A strict-correlation bound on the ground state of two electrons hopping on 9 sites of a honeycomb lattice

A finite lattice model has two spin-polarized electrons, at most one per site. Along two unit vectors at 60°, the sites are A (4,0), B (2,1), C (4,1), D (2,2), E (3,2), F (3,3), G (1,4), H (2,4), J (0,5):

     A
  B   C
   D E
      F
   G H
  J

The softened Coulomb pair energy 180/(r + 2) is rounded to w = 60, 48, 45, 39, 36, 33, 32, 30, 27 at squared distances r² = 1, 3, 4, 7, 9, 12, 13, 16, 21. An attraction −w to F (−90 on the site itself) gives the rounded site energies v = A −39, B −39, C −48, D −48, E −60, F −90, G −48, H −60, J −39. With n_i counting the particles on site i, the Hamiltonian is Ĥ = T + Σ v_i n_i + W, where W is the total repulsion and T hops with amplitude −t = −5 along the bonds AC, BD, CE, DE, EF, FH, GH, GJ. E₀ is its lowest eigenvalue.

Bounds are rounded outwards (lower ones down, upper ones up). Gaps come from the printed numbers.

The pair energies are
   B  C  D  E  F  G  H  J
A 48 60 45 48 39 32 33 27
B    45 60 48 39 39 36 33
C       48 60 48 36 39 30
D          60 48 48 45 39
E             60 45 48 36
F                48 60 39
G                   60 60
H                      48

Upper bounds. Without hopping, a best configuration (list of occupied sites) is AF, with repulsion 39 and site energy −129, so E₀ ≤ −90. A trial vector from diagonalizing 36 states gives E₀ ≤ −100.263, with ⟨n⟩ = A 0.08, B 0.07, C 0.25, D 0.22, E 0.33, F 0.93, G 0.03, H 0.08, J 0.01. Gaps are relative to the 10.263 that hopping gains.

Lower bounds. For any potential u, Ĥ = (T + Σ (v_i + u_i) n_i) + (W − Σ u_i n_i). The first part describes free fermions, and is at least the sum of its lowest filled levels, which are rounded down here. The second is classical, and is at least its minimum over the 36 configurations.
1. Take u = 0. The filled levels sum to −91.626 − 63.039 = −154.665. The classical minimum is 27, at AJ. So E₀ ≥ −127.665 (gap 267%).
2. Take u = −v, which leaves bare hopping. The filled levels sum to −10.211 − 7.602 = −17.813. The classical minimum is 39 − 129 = −90, at AF (tied with BF, CF, DF, EF, FG, FH and FJ). So E₀ ≥ −107.813 (gap 74%).
3. Take the mean field of the trial occupations, Σ_{j≠i} w_ij ⟨n_j⟩, rounded and shifted: u = (29, 30, 32, 35, 42, 0, 35, 44, 19). The filled levels sum to −90.684 − 24.179 = −114.863. The classical minimum is 33 − 73 = −40, at AH. So E₀ ≥ −154.863 (gap 532%).
4. Maximize over u, which is Kohn–Sham theory with the strictly correlated functional, and round: u = (0, 0, 9, 9, 21, 32, 9, 20, 0). The filled levels sum to −60.596 − 47.283 = −107.879. The classical minimum is 39 − 32 = 7, at AF (tied with BF, CF, DF, EF, EH, FG and FJ). So E₀ ≥ −100.879 (gap 6.0%).

Before u is rounded, mixtures of the free ground states and of the classical minima share one density, A 0.08, B 0.08, C 0.23, D 0.23, E 0.31, F 0.89, G 0.05, H 0.11, J 0.02 (uncertified). The determinant of the filled levels is itself a trial state, with energy at most −99.8. The gap of 0.616 has two sources: the trial vector lies 0.236 above step 4's sum of levels and 0.380 above its classical minimum. Eight of the vector's likeliest configurations are
configuration | repulsion W | Σu | W − Σu above its minimum | probability
EF | 60 | 53 | 0 | 0.291
CF | 48 | 41 | 0 | 0.230
DF | 48 | 41 | 0 | 0.210
AF | 39 | 32 | 0 | 0.078
BF | 39 | 32 | 0 | 0.069
EH | 48 | 41 | 0 | 0.029
FH | 60 | 52 | 1 | 0.024
FG | 48 | 41 | 0 | 0.023

Changing the hopping, with u optimized anew and each gap relative to that hopping's gain:
t | E₀ ≥, with u = 0 | E₀ ≥, best u | E₀ ≤ | gap
1 | −123.3 | −91.8243 | −91.7951 | 1.6%
3 | −124.9 | −96.014 | −95.772 | 4.2%
5 | −127.7 | −100.879 | −100.263 | 6.0%
10 | −138.3 | −115.15 | −113.43 | 7.3%
30 | −198.9 | −180.89 | −178.42 | 2.8%
100 | −443.0 | −427.34 | −425.03 | 0.69%